Two spin-½ fermions in a harmonic trap with a barrier, in one dimension

Two spin-½ fermions (ħ = m = 1) move in the continuum on the whole line, in the potential v(x) = 0.125x² + exp(−x²). They have the Rydberg-dressed repulsion w(r) = 2/[1 + (r/2)⁶]. E is the lowest singlet, and E′ the lowest triplet.

Bounds, including those on v and orbital energies, are rounded outwards (lower ones down, upper ones up). Tabulated gaps come from the printed numbers.

Cutting the line at ±7 with Neumann conditions can only lower E, and v ≥ 6.125 outside. With one or two particles out there, their repulsion dropped and the rest bounded as below, the energy is at least 0.717 + 6.125 = 6.842 or 2 × 6.125 = 12.250. So a lower bound for |x| < 7 holds on the whole line, up to 6.842.

Inside the cuts, orbitals 1 to 6 have energies of at least 0.717, 0.910, 1.494, 1.895, 2.402, 2.873. Dropping w gives E ≥ 2 × 0.717 = 1.434.

A preliminary trial state gives E ≤ 1.89. Bazley's inequality w ≥ P[P(w + c)⁻¹P]⁻¹P − c holds for any projection P and shift c > 0. If P keeps the orbital products with energy under the cutoff 1.89 + c, all others stay at or above 1.89, and a finite matrix gives the bound. For the orbitals (1,1) alone, ⟨w⟩ ≈ 1.267 would become 1/0.6493 − 0.7 ≈ 0.840 at c = 0.7. The cutoff 2.59 keeps five singlets and gives 1.876. The best trial state's main configurations in the first eight orbitals have these uncertified weights.
orbitals | energy | in that matrix's lowest state | in the best trial state
(1,1) | 2 × 0.717 = 1.434 | 0.4315 | 0.4305
(2,2) | 2 × 0.910 = 1.820 | 0.4279 | 0.4208
(1,3) | 0.717 + 1.494 = 2.211 | 0.1406 | 0.1391
(2,4) | 0.910 + 1.895 = 2.805 | left out | 0.0064
(4,4) | 2 × 1.895 = 3.790 | left out | 0.0007
(3,5) | 1.494 + 2.402 = 3.896 | left out | 0.0006
(2,6) | 0.910 + 2.873 = 3.783 | left out | 0.0006
all others | – | under 0.0005 | 0.0013

Rayleigh–Ritz with walls at ±7 gives upper bounds, and gaps are relative to w's effect, 0.454.
c | cutoff | Neumann states | lower | upper | gap | time
0.7 | 2.59 | 5 | 1.876 | 1.912 | 7.9% | 30 ms
2 | 3.89 | 14 | 1.8864 | 1.8935 | 1.6% | 30 ms
5 | 6.89 | 49 | 1.88802 | 1.88820 | 0.040% | 30 ms
10 | 11.89 | 129 | 1.888083 | 1.888138 | 0.012% | 50 ms
30 | 31.89 | 456 | 1.8880907 | 1.8880930 | 0.00051% | 0.19 s
At the fixed cutoff 11.89, c = 0.5 gives 1.8877454, c = 5 gives 1.8880448, c = 10 gives 1.8880833 and c = 11 gives only the omitted states' 11.89 − 11 = 0.89. Altogether 1.8880907 ≤ E ≤ 1.8880930. Even without w, the enclosures of the orbital energies would leave a gap of 1.3×10⁻⁶.

The same method encloses the other state.
state | bound without w (inside the cuts) | main orbitals and weight | lower | upper | minus E
lowest triplet | 1.627 | (1,2), 87% | 1.890881 | 1.890899 | [0.0027880, 0.0028083]

Other repulsions give:
w | E | E′ − E
0.2/[1 + (r/2)⁶] | [1.54875, 1.54876] | [0.12238, 0.12241]
0.5/[1 + (r/2)⁶] | [1.66694, 1.66695] | [0.05793, 0.05795]
1/[1 + (r/2)⁶] | [1.77651, 1.77652] | [0.01809, 0.01811]
3/[1 + (r/2)⁶] | [1.95710, 1.95711] | [0.00061, 0.00063]